Exactly solvable pieces for the mixed-spin (1, 2) Heisenberg model on a partly bond-decorated square-octagon lattice, J = (1, 1)

Spins 1 (A sites) and 2 (B sites) sit on the infinite square-octagon lattice with an extra site on each bond of one kind. Its 2D cell has eight sites (A1 to A4, B1 to B4), and A4(0,−1) is A4 shifted by (0,−1) cells. Each cell's ten bonds form two symmetry classes:
class 1, J₁ = 1: A1–B1, A1–B2, A2–B2, A2–B3, A3–B1, A3–B4, A4–B3, A4–B4 (making octagons)
class 2, J₂ = 1: A1–A4(0,−1), A2–A3(1,0) (original bonds, making dimers)
H = Σ J Sᵢ·Sⱼ counts each bond once, with ħ = 1. Bound the ground-state energy per site, e.

Decimal bounds are rounded outwards (lower ones down, upper ones up). Gaps and percentages come from the printed numbers.

Let cₖ be the mean of ⟨S·S⟩ over class k. The classes have 1 and 1/4 bonds per site, so e = c₁ + (1/4)c₂. An operator inequality on a small piece, averaged over its symmetry copies, constrains c₁ and c₂ in any state. Minimizing e under such constraints gives a lower bound. A piece's sites are numbered as listed, and a sum of spins shares its letter with its quantum number.

Single bonds allow −3 ≤ c₁ ≤ 2 for spins 1 and 2 and −2 ≤ c₂ ≤ 1 for spins 1 and 1, so e ≥ −7/2, with the optimum c = (−3, −2).

Stars.
(a) On the two-arm star {A1, B1, B2}, K = S₂+S₃ and T = S₁+K give S₁·K = (1/2)T(T+1) − (1/2)K(K+1) − 1, with minimum −5 at (K, T) = (4, 3) (next −4 at (3, 2), then −3 at (2, 1)). Its two bonds of class 1 give 2c₁ ≥ −5, which the last optimum's −6 violates.
(b) On the three-arm star {A1, A4(0,−1), B1, B2}, K = S₂+S₃+S₄ and T = S₁+K give S₁·K = (1/2)T(T+1) − (1/2)K(K+1) − 1, with minimum −6 at (K, T) = (5, 4) (next −5 at (4, 3), then −4 at (3, 2)). Its bonds 1–3, 1–4 (class 1) and 1–2 (class 2) give 2c₁ + c₂ ≥ −6, which the last optimum's −8 violates.
By (a) and (b), e = (1/4)(2c₁) + (1/4)(2c₁ + c₂) ≥ −5/4 − 3/2 = −11/4, now at c = (−5/2, −1).

Trial states give upper bounds.
Put B1, B2, B3 and B4 down and A1, A2, A3 and A4 up, reversing with each step along the first or second axis. Then 8 of 8 and 2 of 2 bonds are antiparallel, so c = (−2, −1) and e ≤ −9/4 = −2.25.
On each antiparallel bond, with i up and j down, now apply exp(−2iθ SˣᵢSʸⱼ), and write s = sin θ, u = cos θ. These gates commute, and a partner of spin S shortens a site's mean spin by u^(2S). Summing 2S over a site's partners gives m = 10 (A1, A2, A3, A4) and 4 (B1, B2, B3, B4). With g = uᵐ⁻¹, a gated bond's ⟨S·S⟩ is multiplied by gᵢgⱼ + s(gᵢ + gⱼ):
  c₁ = −2u¹² − 2su³ − 2su⁹
  c₂ = −u¹⁸ − 2su⁹
At s = 0.14, c ≈ (−2.3040, −1.0930) and e ≤ −2.5772.

Each row keeps the pieces above it, except in the last column. Gaps run from the exact fractions above to the −2.5772 of the gated state, relative to its magnitude.
pieces added | inequalities kept for these pieces (the strongest for each left side) | e ≥ | gap | e ≥ from these and single bonds
single bonds | 4 | −3.5000 | 36% | −3.5000
stars | 3 | −2.7500 | 6.7% | −2.7500
Of the inequalities kept in all rows together, one isn't printed above, as no bound in the table needs it.

So −2.7500 ≤ e ≤ −2.5772. The gated state leaves slack 0.3920 in (a) and 0.2990 in (b). Multiplied by 1/4 and 1/4, that is 57% and 43% of the gap of 0.1728. With e ≤ −2.5772, the inequalities above force −2.500 ≤ c₁ ≤ −2.154; −1.692 ≤ c₂ ≤ −0.308. Separable pairs have c₁ ≥ −2, so there are entangled bonds in class 1.